The terms of spin 1 of h¹⁸ with contact repulsion: a test of Hund's first rule by pair counting

18 spin-½ fermions occupy the 22 states of one l = 5 shell, without spin–orbit coupling. With n_λ the number of pairs of orbital angular momentum λ,
H = 100 n₀ + 26 n₂ + 15 n₄ + 12 n₆ + 12 n₈ + 18 n₁₀,
scaled and rounded from a contact repulsion. Bound E, the lowest of the 95 terms of spin 1, and compare it with the term that Hund's rules pick.

Bounds are rounded outwards (lower ones down, upper ones up), and the distance to Hund's term up. Gaps and percentages come from the printed numbers.

Hund's term ⁵T occurs once and contains the determinant with m = 5, …, −5 up and m = 5, 4, 3, 2, 1, 0, −1 down. That has n₀ = 7/11, n₁ = 63/11, n₂ = 35/11, n₃ = 147/11, n₄ = 63/11, n₅ = 280/13, n₆ = 91/11, n₇ ≈ 30.33, n₈ = 119/11, n₉ ≈ 40.04 and n₁₀ = 147/11, so, from the unrounded numbers, E(⁵T) ≈ 701.9091. Likewise m = 5, 4, 3, 2, 1, 0, −1, −2, −3, −4 up and m = 5, 4, 3, 2, 1, 0, −1, −2 down is a ³W state with n₀ = 7/11, n₁ = 63/11, n₂ = 35/11, n₃ = 147/11, n₄ = 63/11, n₅ = 21, n₆ = 91/11, n₇ ≈ 29.34, n₈ ≈ 11.08, n₉ ≈ 39.57 and n₁₀ ≈ 15.10, so, from the unrounded numbers, E ≤ 736.331.

Minimizing ⟨H⟩ over mean n_λ ≥ 0, under conditions that every state obeys, bounds E from below. Of the 153 pairs, spin 1 makes Y = n₁ + n₃ + n₅ + n₇ + n₉ = S(S + 1)/2 + 3·18·16/8 = 109 triplets. So E ≥ 528.000, at n₁ = 109 and n₆ = 44. The squares of the charge and spin multipoles of rank k ≤ 10 can't be negative: G_k = 18 + 2 Σ R_k n_λ ≥ 0 and G′_k = 54 + 2 (Σ_(λ odd) − 3 Σ_(λ even)) R_k n_λ ≥ 0, with the 6j symbol R_k = 11(−1)^λ{5 5 λ; 5 5 k}. The four holes form pairs too. In a channel of w = 2λ + 1 (singlet) or 3(2λ + 1) (triplet) states, reordering the operators counts h_λ = n_λ + w(1 − 2·18/22) ≥ 0 of them, so n₀ ≥ 7/11, n₁ ≥ 63/11, n₂ ≥ 35/11, n₃ ≥ 147/11, n₄ ≥ 63/11, n₅ ≥ 21, n₆ ≥ 91/11, n₇ ≥ 315/11, n₈ ≥ 119/11, n₉ ≥ 399/11 and n₁₀ ≥ 147/11. With v particles unpaired (the seniority), the quasi-spin Casimir gives n₀ = (18 − v)(6 − v)/44. The levels divide into 5 with v = 2 and 90 with v = 4, so n₀ ≤ 16/11.

Each step imposes the violated condition that raises the bound most. Only the closest runners-up are named, and bounds come from the unrounded minima.
1. Imposing n₁₀ ≥ 147/11 gives E ≥ 608.181, at n₁ = 109, n₆ = 337/11 and n₁₀ = 147/11. In its place, n₀ ≥ 7/11 would give 584.000, n₂ ≥ 35/11 would give 572.545 and n₄ ≥ 63/11 would give 545.181.
2. Imposing n₀ ≥ 7/11 gives E ≥ 664.181, at n₀ = 7/11, n₁ = 109, n₆ = 30 and n₁₀ = 147/11. In its place, n₂ ≥ 35/11 would give 652.727, n₄ ≥ 63/11 would give 625.363 and n₃ ≥ 147/11 would give no gain.
3. Imposing n₂ ≥ 35/11 gives E ≥ 708.727, at n₀ = 7/11, n₁ = 109, n₂ = 35/11, n₆ = 295/11 and n₁₀ = 147/11. In its place, n₄ ≥ 63/11 would give 681.363.
4. Imposing n₄ ≥ 63/11 gives E ≥ 725.909, at n₀ = 7/11, n₁ = 109, n₂ = 35/11, n₄ = 63/11, n₆ = 232/11 and n₁₀ = 147/11. In its place, n₃ ≥ 147/11 would give no gain.
5. Imposing n₃ ≥ 147/11 gains nothing, but moves the minimum to n₀ = 7/11, n₁ ≈ 95.64, n₂ = 35/11, n₃ = 147/11, n₄ = 63/11, n₆ = 232/11 and n₁₀ = 147/11.
6. Imposing n₅ ≥ 21 gains nothing, but moves the minimum to n₀ = 7/11, n₁ = 821/11, n₂ = 35/11, n₃ = 147/11, n₄ = 63/11, n₅ = 21, n₆ = 232/11 and n₁₀ = 147/11.
7. Imposing n₇ ≥ 315/11 gains nothing, but moves the minimum to n₀ = 7/11, n₁ = 46, n₂ = 35/11, n₃ = 147/11, n₄ = 63/11, n₅ = 21, n₆ = 232/11, n₇ = 315/11 and n₁₀ = 147/11.
8. Imposing n₈ ≥ 119/11 gains nothing, but moves the minimum to n₀ = 7/11, n₁ = 46, n₂ = 35/11, n₃ = 147/11, n₄ = 63/11, n₅ = 21, n₆ = 113/11, n₇ = 315/11, n₈ = 119/11 and n₁₀ = 147/11.
9. Imposing n₉ ≥ 399/11 gains nothing, but moves the minimum to n₀ = 7/11, n₁ = 107/11, n₂ = 35/11, n₃ = 147/11, n₄ = 63/11, n₅ = 21, n₆ = 113/11, n₇ = 315/11, n₈ = 119/11, n₉ = 399/11 and n₁₀ = 147/11.
10. G₁ = 18 − (30 n₀ + 29 n₁ + 27 n₂ + 24 n₃ + 20 n₄ + 15 n₅ + 9 n₆ + 2 n₇ − 6 n₈ − 15 n₉ − 25 n₁₀)/15 is −74/15 there. Imposing G₁ ≥ 0 gains nothing, but moves the minimum to n₀ = 7/11, n₁ ≈ 6.99, n₂ = 35/11, n₃ = 147/11, n₄ = 63/11, n₅ = 21, n₆ = 113/11, n₇ ≈ 31.38, n₈ = 119/11, n₉ = 399/11 and n₁₀ = 147/11.
Now all 32 hold. The linear program's multipliers give a certificate, in which no term after the first is negative in this sector. Using Σ n_λ = 153,
H = 7985/11 + 6 h₁₀ + 88 h₀ + 14 h₂ + 3 h₄ − 12 (Y − 109) ≥ 7985/11.

The best S = 1 vector in 119 determinants, with n_λ ≈ 0.64, 5.92, 3.18, 14.15, 5.73, 22.02, 8.46, 30.01, 12.62, 36.90, 13.36, gives E ≤ 725.920. Its excess of 0.011 over 725.909 comes from the certificate's terms (multiplier times value in the unrounded state), led by 3·0.00207 for h₄ (56%), 6·0.000495 for h₁₀ (27%) and 14·6.95×10⁻⁵ for h₂ (9%). The other 8% is rounding. The linear program (10 ms) leaves a gap of 0.046% of 24.011, that vector's distance to ⁵T. For O cubic in the fermion operators, O†O + OO† ≥ 0 has no three-body part. These T1 and T2 conditions (0.2 s) don't change the figure.
So 23.999 ≤ E − E(⁵T) ≤ 24.011. The terms of spin 1 obey Hund's first rule, as is proved from step 3 on.

Lower and upper bounds on the lowest term of each spin, measured from ⁵T:
S | how many | linear program | + T1, T2 | at most
2 | 24 | 0.000 | 0.000 | 0.000
1 | 95 | 23.999 | 23.999 | 24.011
0 | 76 | 35.999 | 35.999 | 36.015
The ground state has S = 2, and a change of spin costs at least 23.999.